Heat-bath dynamics of the Blume–Emery–Griffiths chain

Each site of an infinite chain has a spin +, 0 or −. A configuration's weight has a factor 1/2 for each bond +− or −+. At rate 1 each site is redrawn given all the others. Bound the generator's gap Δ in equilibrium.

All bounds are rounded outwards (lower ones down, upper ones up). The percentage width comes from the printed bounds, as does the percentage after “at least”, which is rounded down.

Minus the generator is H = Σhᵢ, with projectors hᵢ = 1 − (conditional average over site i). In each context, with a dot for that site, the odds of +:0:− are
4:4:1 in +·+
2:2:1 in +·0 0·+
1:2:1 in +·− −·+
1:1:1 in 0·0
1:2:2 in 0·− −·0
1:4:4 in −·−

Path coupling gives Δ ≥ κ if a one-site difference between two copies always heals faster, by κ, than it spreads. The difference heals at rate 1, and spreads at the total variation by which it shifts a neighbour's law. When the site beyond is +, 0, −, that is:
difference | either side | worst total
+/0 | 4/45, 2/15, 3/20 | 3/10
+/− | 7/36, 1/5, 7/36 | 2/5
0/− | 3/20, 2/15, 4/45 | 3/10
So κ = 1 − 2/5 = 3/5.

On 2 free sites (in parentheses) between fixed ones, the slowest blocks of H are
+(++,+0,+−,0+,00,0−,−+,−0,−−)0 (and 3 more with this spectrum): [[208,−72,−36,−80,0,0,−20,0,0], [−72,216,−36,0,−72,0,0,−36,0], [−72,−72,279,0,0,−90,0,0,−45], [−80,0,0,220,−60,−60,−20,0,0], [0,−72,0,−60,228,−60,0,−36,0], [0,0,−45,−60,−60,210,0,0,−45], [−80,0,0,−80,0,0,304,−72,−72], [0,−72,0,0,−72,0,−36,252,−72], [0,0,−45,0,0,−90,−36,−72,243]]/180, characteristic polynomial x(x − 2)⁴(13500x⁴ − 54000x³ + 80485x² − 52970x + 12987), eigenvalues 0, 0.816, 0.934, 1.07, 1.18, …
0(++,+0,+−,0+,00,0−,−+,−0,−−)0: [[18,−6,−3,−6,0,0,−3,0,0], [−6,19,−3,0,−5,0,0,−5,0], [−6,−6,24,0,0,−6,0,0,−6], [−6,0,0,19,−5,−5,−3,0,0], [0,−5,0,−5,20,−5,0,−5,0], [0,0,−3,−5,−5,19,0,0,−6], [−6,0,0,−6,0,0,24,−6,−6], [0,−5,0,0,−5,0,−3,19,−6], [0,0,−3,0,0,−6,−3,−6,18]]/15, eigenvalues 0, 4/5, 14/15, 16/15, 6/5, …

A short certificate, checked exactly, is M = {h₁,h₂} + ΣᵢΣ_P aᵢ(P) Pᵢ ≥ 0, where h = ΣP, with one projector P for each context:
context | a₁, a₂ | 1 − Σa
+·+, +·−, 0·+, 0·0, 0·−, −·+, −·− | 0.2, 0.18 | 0.62
+·0, −·0 | 0.15, 0.23 | 0.62
The anticommutators have total weight 1 at distance 1, as in H², and farther terms commute and have products ≥ 0. So the translates of M add up to at most H² − 0.62H, and Δ ≥ 0.62.

The transfer matrix on +, 0, − is [[2,2,1], [2,2,2], [1,2,2]]/2. From (2x − 1)(2x² − 5x − 1) = 0 its top eigenvalue is (5 + √33)/4, with eigenvector (1, 1.186, 1). Unrounded, these give P(++) = 0.10927, P(+0) = 0.12961, P(+−) = 0.05464, P(0+) = 0.12961, P(00) = 0.15374, P(0−) = 0.12961, P(−+) = 0.05464, P(−0) = 0.12961, P(−−) = 0.10927.

Upper bounds. A test function Σₓe^(ikx)uₓ gives Δ ≤ f/S, its Dirichlet form over its variance, per site. Below, [w] is 1 where the string w occurs and 0 elsewhere. For u = spin at k = 0, f sums probability × rate × |change|² over one direction of each move that contributes: +(0→+)+ 0.0407 × 4/9 × 1; +(0→+)0 0.0483 × 2/5 × 1; +(0→+)− 0.0407 × 1/4 × 1; +(−→+)+ 0.0102 × 4/9 × 4; +(−→+)0 0.0241 × 2/5 × 4; +(−→+)− 0.0203 × 1/4 × 4; +(−→0)+ 0.0102 × 4/9 × 1; +(−→0)0 0.0241 × 2/5 × 1; +(−→0)− 0.0203 × 1/2 × 1; 0(0→+)+ 0.0483 × 2/5 × 1; 0(0→+)0 0.0572 × 1/3 × 1; 0(0→+)− 0.0483 × 1/5 × 1; 0(−→+)+ 0.0241 × 2/5 × 4; 0(−→+)0 0.0572 × 1/3 × 4; 0(−→+)− 0.0483 × 1/5 × 4; 0(−→0)+ 0.0241 × 2/5 × 1; 0(−→0)0 0.0572 × 1/3 × 1; 0(−→0)− 0.0483 × 2/5 × 1; −(0→+)+ 0.0407 × 1/4 × 1; −(0→+)0 0.0483 × 1/5 × 1; −(0→+)− 0.0407 × 1/9 × 1; −(−→+)+ 0.0203 × 1/4 × 4; −(−→+)0 0.0483 × 1/5 × 4; −(−→+)− 0.0407 × 1/9 × 4; −(−→0)+ 0.0203 × 1/2 × 1; −(−→0)0 0.0483 × 2/5 × 1; −(−→0)− 0.0407 × 4/9 × 1. S is the Fourier sum of the covariances at all distances, and both come from unrounded values. The best few distinct bounds from each length of string, with k the best multiple of π/2 or π/3 for each u:
u | mean | covariance at distance 0, 1, … | k | S | f | Δ ≤
spin | 0 | 0.587, 0.109, 0.0203 | 0 | 0.856 | 0.547 | 0.640
[+] | 0.294 | 0.207, 0.0231, 0.00538 | 0 | 0.2666 | 0.1968 | 0.739
[0] | 0.413 | 0.242, −0.0168, 0.00116 | π | 0.2785 | 0.2398 | 0.862
[+] − [0] | −0.119 | 0.692, −0.0105, 0.00770 | π | 0.7274 | 0.6765 | 0.931
[++] | 0.109 | 0.0973, 0.0287, 0.00320 | 0 | 0.163 | 0.179 | 1.10
[+0] | 0.130 | 0.113, −0.0168, 0.00116 | π | 0.149 | 0.197 | 1.33
[+++] | 0.0407 | 0.0390, 0.0135, 0.00398 | 0 | 0.0751 | 0.112 | 1.50
[0+0] | 0.0572 | 0.0540, −0.00328, 0.00466 | π | 0.0705 | 0.110 | 1.57
Optimizing u on 2, 3, 4, 5 sites (6, 18, 54, 162 parameters, 0.2 s) gives Δ ≤ 0.63981, 0.639527, 0.639524, 0.639524 at k = 0.

Lower bounds. Let εₘ be the least nonzero level of m consecutive terms with the worst fixed boundary. Terms more than 1 apart commute, so their products are ≥ 0, and ‖h‖ ≤ 1. Squaring the block and adding its translates, as Knabe did, then gives Δ ≥ (mεₘ − 1)/(m − 1). Gosset and Mozgunov's weights j(m + 1 − j) on the terms give (25/18)(ε₃ − 3/10) at m = 3. More flexibly, a semidefinite program makes Σᵢⱼhᵢhⱼ/(m − |i − j|) − γΣhᵢ/m + Y⊗1 − 1⊗Y ≥ 0 on the block, where Y acts on the excited states of m − 1 terms, within each class of strings that they connect. Over all translates Y cancels and only distant products are missing, so H² ≥ γH and Δ ≥ γ.
m | largest matrix | εₘ ≥ | that boundary | Knabe | Gosset–Mozgunov | unknowns in Y | γ | seconds
2 | 9 | 4/5 | 0…0 | 3/5 | 3/5 | 27 | 0.6318 | 0.06
3 | 27 | 0.7323 | 0…0 | 0.598 | 0.600 | 324 | 0.63907 | 0.2
4 | 81 | 0.7004 | 0…0 | 0.600 | 0.595 | 3159 | 0.639492 | 11
5 | 243 | 0.6827 | 0…0 | 0.603 | 0.590 | – | not run | 0.2

What mattered at m = 3. Each version of that inequality is limited by a worst block state (uncertified), whose products at distance 0, 1, … add up to about the best γ, in units of its energy. With Y = 0 it has 25, 50, 25% of its energy on successive terms, whereas Y forces equal shares.
version | % of its energy in the leading contexts | products by distance | γ
Y = 0 | 0·0: 31, +·0: 13, 0·+: 13, 0·−: 13, the rest: 30 | 1.000, −0.402, 0.0004 | 0.598
no products beyond distance 1 | 0·0: 21.0, +·0: 12.3, 0·+: 12.3, 0·−: 12.3, the rest: 42.1 | 1.000, −0.365 | 0.6352
full | 0·0: 21, +·0: 12, 0·+: 12, 0·−: 12, the rest: 42 (100% in all before rounding) | 1.000, −0.361, 0.0004 | 0.63907

So 0.639492 ≤ Δ ≤ 0.639524, a width of 0.0050% of the upper bound. The level ε₅ exceeds Δ by at least 6.7%.